Free energy of the Potts lattice gas on the triangular lattice

The infinite triangular lattice has a site at each integer (x,y). Bonds join sites that differ by (1,0), (0,1) or (1,−1). Each site is empty (0, with n = 0) or holds a particle a, b or c (n = 1). sᵢⱼ is 1 for two particles of the same species and otherwise 0. The Boltzmann weight has a factor (1/10)^sᵢⱼ for each bond and (1/5)^nᵢ for each site. Z sums these weights on a box of N sites with free boundaries. Bound p = lim (ln Z)/N, which is −βf per site.

Bounds are rounded outwards (lower ones down, upper ones up). Gaps and percentages come from the printed numbers, unless stated otherwise.

Give the states 0, a, b, c independent probabilities (4/5, 1/15, 1/15, 1/15) on every site. By Gibbs–Bogoliubov, p is at least any state's entropy plus its mean log weight, here 0.7201 + (1/25) ln(1/10) + (1/5) ln(1/5), so p ≥ 0.3061.

Order the sites by y, then x, and write the weight as a product of one factor W per site, which depends on that site and on a few earlier ones, its shield. Summing over the last site turns its W into a number R(shield), and so on backwards, so each site multiplies Z by between min R and max R. Moving a positive factor from some sites in one W to their translates in another leaves p unchanged, and can make R more even. Site 0 is the origin, and its shield is the first k of 1, 2, … = (−1,0), (1,−1), (0,−1), (2,−1), (3,−1), (−2,0), (4,−1). Shield states are listed up to permuting the species.

With nothing moved, only the sites that interact with site 0 matter.
W = (1/10)^(s₀₁ + s₀₂ + s₀₃) · (1/5)^n₀, so R(000) = 1 + 3×0.200 = 1.600, R(00a) = R(0a0) = R(a00) = 1.420, R(0aa) = R(a0a) = R(aa0) = 1.402, R(0ab) = R(a0b) = R(ab0) = 1.240, R(aaa) = 1.400, R(aab) = R(aba) = R(abb) = 1.222, R(abc) = 1 + 3×0.020 = 1.060.
Hence, rounding outwards, 1.060 ≤ e^p ≤ 1.600, and 0.058 ≤ p ≤ 0.471.

At k = 3, move factors from 1 to 0; 2 to 0; 3 to 0 and 1,3 to 0,2.
W = (1/10)^(s₀₁ + s₀₂ + s₀₃) · (1/5)^n₀ · (9/10)^(2n₀ − n₁ − n₃ − s₀₂ + s₁₃) · (10/11)^(n₀ − n₂), so R(000) = 1.442, R(00a) = R(a00) = 1.455, R(0a0) = 1.442, R(0aa) = R(aa0) = 1.222 + 0.002 + 2×0.180 = 1.584, R(0ab) = R(ab0) = 1.440, R(a0a) = 1.440, R(a0b) = 1.453, R(aaa) = 1.582, R(aab) = R(abb) = 1.580, R(aba) = 1.424, R(abc) = 1.358 + 2×0.020 + 0.022 = 1.420.
Hence, rounding outwards, 1.420 ≤ e^p ≤ 1.585, and 0.350 ≤ p ≤ 0.461.

Next, arbitrary moved factors are optimized for each side separately, the lower one by a local search. The upper bound is then the Markov entropy decomposition, which replaces the entropy per site by that of a site given its shield. Gaps are relative to Δ = p + 1.1160, the gain over uniformly random states, which is 1.49 at the midpoint of the best bounds.
k | shield states | p ≥ | p ≤ | gap/Δ | time
3 | 15 | 0.367 | 0.394 | 1.8% | 0.2 s
4 | 51 | 0.3693 | 0.3722 | 0.19% | 0.3 s
5 | 187 | 0.3694 | 0.3719 | 0.17% | 0.4 s
6 | 715 | 0.37123 | 0.37148 | 0.017% | 1 s
7 | 2,795 | 0.37125 | 0.37148 | 0.015% | 5 s

Adding (−2,0) at k = 6 divides the gap by 10, while adding (4,−1) at k = 7 removes 8.0% of it. The Bethe approximation, 0.3748, lies 0.22% of Δ above the best upper bound. At k = 5, the upper bound is 0.471 with nothing moved, 0.4258 with one-site factors, 0.3722 with pairs and 0.3719 with triples, as with all factors. Leaving one site that doesn't interact with site 0 out of the k = 5 shield raises the unrounded upper bound by these shares of Δ: (2,−1) 1.4%, (3,−1) 0.016%.

The local distribution that attains the k = 7 upper bound has, uncertified, ⟨sᵢⱼ⟩ = 0.003 and ⟨nᵢ⟩ = 0.257, against 0.013 and 0.200 in the product state. With the weight (1/5)^(nᵢ) changed to w^(nᵢ), w = 4/21 gives p ≤ 0.35911 and w = 21/100 gives p ≤ 0.38415. As p is convex in ln w, with slope ⟨nᵢ⟩, chords to p ≥ 0.37125 prove 0.248 ≤ ⟨nᵢ⟩ ≤ 0.265, averaged over sites.